Is the CCSD density matrix that of any state? HSO⁻ with S–O at 2.7 Å, (8e, 6o)

The model geometry is Cs, with these bond lengths in Å: S–O 1.59; S–H 1.42. Angle: H–S–O 109°. From there S–O is set to 2.7 Å, the pieces moving rigidly. H is the Coulomb Hamiltonian of 8 electrons in the 6 natural orbitals of a ¹A′ CASSCF/cc-pVDZ solution, with 9 inner orbitals (7 a′, 2 a″) kept full. This finite model is defined by its integrals in double precision, and its lower bounds say nothing about the continuum.

Orbitals (Cs labels; main atomic weights; outer means beyond the valence shells):
1 (a′): O 2s
2 (a″): O 2pπ
3 (a′): O 2p
4 (a′): σ(S–O); S 3p 69%, O 2p 29%
5 (a′): σ*(S–O); O 2p 70%, S 3p 28%
6 (a′): outer O p

The determinant Φ with occupations |222200⟩ lies at −472.7880 hartree. E is H's lowest singlet eigenvalue, in millihartree (mEh) from there, and −E will be called the correlation energy. Which positivity conditions do the CCSD moments break, and does that take the CCSD energy below E?

Energy bounds are rounded outwards (lower ones down, upper ones up), and the Hartree–Fock, MP2, CCSD and CCSD(T) energies towards E. The bounds' gaps, and the percentages that follow, come from the printed numbers.

⟨H⟩ is linear in the one- and two-electron density matrices (the moments), so its minimum under conditions that every state obeys is a lower bound, here certified in interval arithmetic. The minimizing moments are called the optimum. With annihilators a, occupations n = a†a and their total N, ⟨B†B⟩ ≥ 0 for any linear combination B of monomials aa (D), a†a† (Q) or a†a (G). For aaa (T1) or a†aa (T2), the three-electron terms cancel in ⟨B†B + BB†⟩ ≥ 0. The moments are spin-invariant, and obey the sum rules ⟨X(N − 8)⟩ = ⟨XS_z⟩ = 0 for X = 1 or a†a.

Full CI (65 ¹A′ functions) gives a state Ψ with the leading weights |222200⟩ 0.902, |222020⟩ 0.076, |202220⟩ 0.0065, |220220⟩ 0.0043, |221111⟩ 0.0041, |220202⟩ 0.0035. Ψ proves E ≤ −77.648 and is numerically exact, so a lower bound's gap to that is its own slack. MP2, CCSD (iterated from the CISD amplitudes) and CCSD(T) are floating-point values for the same H, on the restricted Hartree–Fock solution that Φ relaxes to. Its HOMO–LUMO gap is 0.38 hartree. In mEh from Φ, it lies at −13.773, MP2 at −55.455, CCSD at −73.976 and CCSD(T) at −77.664.

The CCSD moments are symmetrized matrix elements between its left (Λ) and right states. They obey the sum rules and give its energy, but since the two states differ, squares need not be positive. Like the optima, they are uncertified. In this selection, n with no arrow counts both spins, and S is an orbital's spin.
rounded mean of | Ψ | CCSD | DQG+T1+T2 | DQG
n₁ | 1.996 | 1.996 | 1.996 | 1.995
n₂ | 1.987 | 1.986 | 1.986 | 1.986
n₃ | 1.978 | 1.979 | 1.977 | 1.970
n₄ | 1.841 | 1.870 | 1.841 | 1.840
n₅ | 0.185 | 0.157 | 0.185 | 0.192
n₆ | 0.014 | 0.012 | 0.014 | 0.016
a†₅↑a†₅↓a₄↓a₄↑ | −0.262 | −0.241 | −0.262 | −0.263
a†₅↑a†₅↓a₂↓a₂↑ | −0.077 | −0.080 | −0.078 | −0.075
a†₆↑a†₆↓a₃↓a₃↑ | −0.062 | −0.062 | −0.063 | −0.067
S₃·S₆ | −0.004 | −0.003 | −0.004 | −0.005

An eigenvalue is the least value of a condition's mean square over B with coefficients of norm 1. For the CCSD moments:
condition | eigenvalue | its operator B
D | −0.00010 | 0.99 a₆↓a₆↑ − 0.10 a₅↓a₅↑ + …
Q | −0.00010 | 0.77 a†₄↑a†₄↓ − 0.58 a†₃↑a†₃↓ + 0.18 a†₅↑a†₅↓ + 0.15 a†₂↑a†₂↓ + …
G | −0.00018 | 0.65 a†₃↑a₆↑ + 0.65 a†₃↓a₆↓ − 0.26 a†₄↑a₅↑ − 0.26 a†₄↓a₅↓ + …
T1 | −0.00012 | 0.55 a₆↑a₅↑a₃↓ + 0.45 a₆↑a₅↑a₄↓ − 0.43 a₆↑a₅↓a₄↑ − 0.34 a₆↓a₅↑a₃↑ + 0.33 a₆↓a₆↑a₃↑ + …
T2 | −0.00030 | 0.59 n₅↓a₅↑ − 0.41 n₄↓a₅↑ − 0.33 a†₄↓a₅↓a₄↑ + 0.27 a†₅↓a₄↓a₄↑ + 0.20 a†₃↑a₆↑a₄↑ + …

CCSD violates D, for example on orbitals 3 [O 2p], 4 [σ(S–O)], 5 [σ*(S–O)] and 6 [outer O p]. Take B₁ = a₄↑a₃↑ and B₂ = a₆↑a₅↑.
rounded mean of | Ψ | CCSD
B₁†B₁ = n₃↑n₄↑ | 0.911132 | 0.925282
B₂†B₂ = n₅↑n₆↑ | 0.002110 | 0.000813
B₁†B₂ = a†₃↑a†₄↑a₆↑a₅↑ | 0.028083 | 0.027672
In the last column the cross term's size exceeds the Cauchy–Schwarz limit √(0.925282×0.000813) = 0.027427. For B = B₁ − 31B₂, ⟨B†B⟩ = 0.925282 + 961×0.000813 − 62×0.027672 = −0.009089, against 1.197696 in Ψ.

CCSD violates Q, for example on orbitals 3 [O 2p], 4 [σ(S–O)], 5 [σ*(S–O)] and 6 [outer O p]. Take B₁ = a†₅↑a†₆↑ and B₂ = a†₃↑a†₄↑.
rounded mean of | Ψ | CCSD
B₁†B₁ = (1−n₅↑)(1−n₆↑) = 1 − n₅↑ − n₆↑ + n₅↑n₆↑ | 0.90261 | 0.91624
B₂†B₂ = (1−n₃↑)(1−n₄↑) = 1 − n₃↑ − n₄↑ + n₃↑n₄↑ | 0.00202 | 0.00080
B₁†B₂ = a₆↑a₅↑a†₃↑a†₄↑ = a†₃↑a†₄↑a₆↑a₅↑ | 0.02808 | 0.02767
In the last column the cross term's size exceeds the Cauchy–Schwarz limit √(0.91624×0.00080) = 0.02707. For B = B₁ − 30B₂, ⟨B†B⟩ = 0.91624 + 900×0.00080 − 60×0.02767 = −0.02396, against 1.03581 in Ψ.

CCSD violates G, for example on orbitals 3 [O 2p], 4 [σ(S–O)], 5 [σ*(S–O)] and 6 [outer O p]. Take B₁ = a†₅↑a₃↓ and B₂ = a†₄↑a₆↓.
rounded mean of | Ψ | CCSD
B₁†B₁ = n₃↓(1−n₅↑) = n₃↓ − n₃↓n₅↑ | 0.903069 | 0.916695
B₂†B₂ = (1−n₄↑)n₆↓ = n₆↓ − n₄↑n₆↓ | 0.002369 | 0.001123
B₁†B₂ = a†₃↓a₅↑a†₄↑a₆↓ = a†₃↓a†₄↑a₆↓a₅↑ | 0.033220 | 0.032437
In the last column the cross term's size exceeds the Cauchy–Schwarz limit √(0.916695×0.001123) = 0.032085. For B = B₁ − 26B₂, ⟨B†B⟩ = 0.916695 + 676×0.001123 − 52×0.032437 = −0.010881, against 0.777073 in Ψ.

CCSD violates T1, for example on orbitals 2 [O 2pπ], 3 [O 2p], 4 [σ(S–O)], 5 [σ*(S–O)] and 6 [outer O p]. Take B₁ = a₄↑a₃↑a₂↑ and B₂ = a₆↑a₅↑a₂↑ (braces are anticommutators).
rounded mean of | Ψ | CCSD
{B₁†, B₁} = n₂↑n₃↑n₄↑ + (1−n₂↑)(1−n₃↑)(1−n₄↑) = 1 − n₂↑ − n₃↑ − n₄↑ + n₂↑n₃↑ + n₂↑n₄↑ + n₃↑n₄↑ | 0.904616 | 0.918363
{B₂†, B₂} = n₂↑n₅↑n₆↑ + (1−n₂↑)(1−n₅↑)(1−n₆↑) | 0.002055 | 0.000809
{B₁†, B₂} = [n₂↑ + (1−n₂↑)]a†₃↑a†₄↑a₆↑a₅↑ = a†₃↑a†₄↑a₆↑a₅↑ | 0.028083 | 0.027672
In the last column the cross term's size exceeds the Cauchy–Schwarz limit √(0.918363×0.000809) = 0.027257. For B = B₁ − 30B₂, ⟨B†B + BB†⟩ = 0.918363 + 900×0.000809 − 60×0.027672 = −0.013857, against 1.069136 in Ψ.

CCSD violates T2, for example on orbitals 3 [O 2p], 4 [σ(S–O)], 5 [σ*(S–O)] and 6 [outer O p]. Take B₁ = a†₅↓a₄↑a₃↑, B₂ = a†₅↓a₆↑a₄↑, B₃ = a†₄↓a₅↑a₃↑ and B₄ = a†₅↓a₆↑a₅↑, with {B₂†, B₃} = 0.
rounded mean of | Ψ | CCSD
{B₁†, B₁} = n₃↑n₄↑(1−n₅↓) + (1−n₃↑)(1−n₄↑)n₅↓ = n₅↓ + n₃↑n₄↑ − n₃↑n₅↓ − n₄↑n₅↓ | 0.903042 | 0.915576
{B₂†, B₂} = n₄↑(1−n₅↓)n₆↑ + (1−n₄↑)n₅↓(1−n₆↑) | 0.080142 | 0.067132
{B₃†, B₃} = n₃↑(1−n₄↓)n₅↑ + (1−n₃↑)n₄↓(1−n₅↑) | 0.080059 | 0.067016
{B₄†, B₄} = n₅↑(1−n₅↓)n₆↑ + (1−n₅↑)n₅↓(1−n₆↑) | 0.001712 | 0.001607
{B₁†, B₂} = −[n₄↑(1−n₅↓) − (1−n₄↑)n₅↓]a†₃↑a₆↑ = −(n₄↑ − n₅↓)a†₃↑a₆↑ | −0.013252 | −0.004372
{B₁†, B₃} = −[n₃↑ + (1−n₃↑)]a†₄↑a†₄↓a₅↓a₅↑ = −a†₄↑a†₄↓a₅↓a₅↑ | 0.262174 | 0.240844
{B₁†, B₄} = [(1−n₅↓) + n₅↓]a†₃↑a†₄↑a₆↑a₅↑ = a†₃↑a†₄↑a₆↑a₅↑ | 0.028083 | 0.027672
{B₂†, B₄} = [(1−n₅↓)n₆↑ − n₅↓(1−n₆↑)]a†₄↑a₅↑ = −(n₅↓ − n₆↑)a†₄↑a₅↑ | 0.001592 | −0.001090
{B₃†, B₄} = −[n₅↑ + (1−n₅↑)]a†₃↑a†₅↓a₆↑a₄↓ = −a†₃↑a†₅↓a₆↑a₄↓ | 0.009644 | 0.008968
For B = 3B₁ + B₂ − 15B₃ + 32B₄, the last column gives ⟨B†B + BB†⟩ = 9×0.915576 + 0.067132 + 225×0.067016 + 1024×0.001607 − 6×0.004372 − 90×0.240844 + 192×0.027672 − 64×0.001090 − 960×0.008968 = −0.036724, against 0.534295 in Ψ.

The lower bounds L are:
conditions | L | gap over −E | seconds
DQ | −172.176 | 122% | 0.09
DQG | −79.952 | 3.0% | 0.2
DQG+T1 | −78.868 | 1.6% | 0.3
DQG+T1+T2 | −77.699 | 0.066% | 1.4
Each comes with an identity ⟨H⟩ − L = a sum of squares, which holds for any moments that obey the sum rules. Split by condition, the certificates found give, in mEh:
certificate | moments | D | Q | G | T1 | T2 | rounding | ⟨H⟩ − L
DQ | Ψ | 30.951 | 63.576 | – | – | – | 0.001 | 94.528
DQ | CCSD | 31.223 | 66.977 | – | – | – | 0.000 | 98.200
DQG | Ψ | 0.271 | 0.683 | 1.349 | – | – | 0.001 | 2.304
DQG | CCSD | 0.297 | 1.668 | 4.011 | – | – | 0.000 | 5.976
DQG+T1 | Ψ | 0.075 | 0.279 | 0.538 | 0.328 | – | 0.000 | 1.220
DQG+T1 | CCSD | 0.074 | 1.043 | 2.717 | 1.057 | – | 0.001 | 4.892
DQG+T1+T2 | Ψ | 0.000 | 0.003 | 0.008 | 0.000 | 0.038 | 0.002 | 0.051
DQG+T1+T2 | CCSD | 0.000 | 0.632 | 0.147 | 0.001 | 2.942 | 0.001 | 3.723

CCSD is at least 3.672 mEh above E (about 4.7% of −E), although no state has its moments. CCSD(T) lies within the last pair of printed bounds, which do not say on which side of E it is. MP2 is at least 22.193 mEh above E (about 29% of −E).